An image state outside a dielectric in a pressing field

The image charge is 0.5, so v = 0.125/z. In atomic units H = −½ d²/dz² + V on the continuum z > 0, with a hard wall at 0 and V = −v + 0.01z. Enclose E, the lowest level.

Bounds are rounded outwards (lower ones down, upper ones up), and coefficients so as to lower each tangent and raise the parabola; even an exact value may get a small safety margin. Gaps and percentages come from the printed numbers.

Since V ≥ −0.125/z, the Coulomb level with no nodes, n = 1, gives E ≥ −0.125²/(2·1²) = −1/128. V is convex in 1/z, so it lies above its tangent at z = 3.7, 0.07399 − 0.262/z. Hence E ≥ 0.07399 − 0.262²/(2·1²) ≥ 0.03966. V is concave in z², so it lies below the parabola −0.00659 + 0.001285z² that touches at z = 5.5. Its frequency is ω = √0.00257, so E ≤ −0.00659 + 1.5ω ≤ 0.06946.

The positive function ψ = z (z + 26)^(26) exp(−1.13z) has
  Hψ/ψ = V − 0.63845 + 0.13/z + 30.38/(z + 26) − 325/(z + 26)².
Interval arithmetic shows that this exceeds 0.0541 everywhere, so by Barta's theorem E does too.
Some values, each from the unrounded v:
z | V | tangent | parabola | Hψ/ψ
0.1 | −1.25 | −2.55 | −0.00658 | 0.0994
0.5 | −0.245 | −0.450 | −0.00627 | 0.0602
1 | −0.115 | −0.188 | −0.00531 | 0.0559
2 | −0.0425 | −0.0570 | −0.00145 | 0.0545
4 | 0.00875 | 0.00849 | 0.0140 | 0.0544
5 | 0.0250 | 0.0216 | 0.0255 | 0.0544
7 | 0.0521 | 0.0366 | 0.0564 | 0.0544
10 | 0.0875 | 0.0478 | 0.122 | 0.0552
20 | 0.194 | 0.0609 | 0.507 | 0.0686

Temple's E ≥ ⟨H⟩ − variance/(ρ − ⟨H⟩) needs a floor ρ under all but one level. The tangent at z = 6.7, with n = 2, gives 0.1339 − 0.574²/(2·2²) ≥ 0.0927. That is used as ρ. The trial φ = z (1 + 0.285z)exp(−0.41z) has Hφ = z (0.114025 − 0.02395425z)exp(−0.41z) + (V + 0.125/z)φ, so ⟨H⟩ ≈ 0.04037 − 0.03520 + 0.04999 = 0.05516, the first term being kinetic, with variance 9.88e-5. Subtracting 9.88e-5/0.0375 gives E ≥ 0.0525.

Lehmann's and Ritz's bounds from z (1 + (α − 0.125)z)exp(−αz), with a geometric sequence of α chosen afresh in each row. The moments (uncertified) are Ritz's, and the variance is that of the mixture with the highest Temple bound. Gaps are relative to the last ⟨v⟩.
functions | first α | ratio | ⟨z⟩ | ⟨v⟩ | variance | lower | upper | gap/⟨v⟩ | seconds, given the α
1 | 0.41 | – | 5.00 | 0.0352 | 9.9e-5 | 0.0525 | 0.0552 | 0.077 | 0.01
2 | 0.46 | 1.3 | 4.92 | 0.0351 | 2.1e-5 | 0.05420 | 0.05474 | 0.015 | 0.02
3 | 0.54 | 1.2 | 4.82 | 0.0352 | 2.8e-6 | 0.054490 | 0.054565 | 0.0021 | 0.02
5 | 0.6 | 1.2 | 4.81 | 0.0352 | 3.0e-7 | 0.0545416 | 0.0545493 | 2.2e-4 | 0.03
8 | 0.3 | 1.2 | 4.81 | 0.0352 | 2.8e-9 | 0.054548205 | 0.054548275 | 2.0e-6 | 0.04

So 0.054548205 ≤ E ≤ 0.054548275. Half of the variance comes from z < 5.2 with one function, and from z < 8.2 with 8. Relative to ⟨v⟩, the earlier lower bounds fall short of the best upper one by 177% (Coulomb), 42% (tangent) and 1.3% (Barta).

Some low levels:
level | tangent | parabola | lower | upper
1 | 0.03966 | 0.06946 | 0.054548 | 0.054549
2 | 0.0927 | 0.1488 | 0.129887 | 0.129889
3 | 0.1313 | 0.2084 | 0.186861 | 0.186874
4 | 0.1632 | 0.2599 | 0.235842 | 0.235937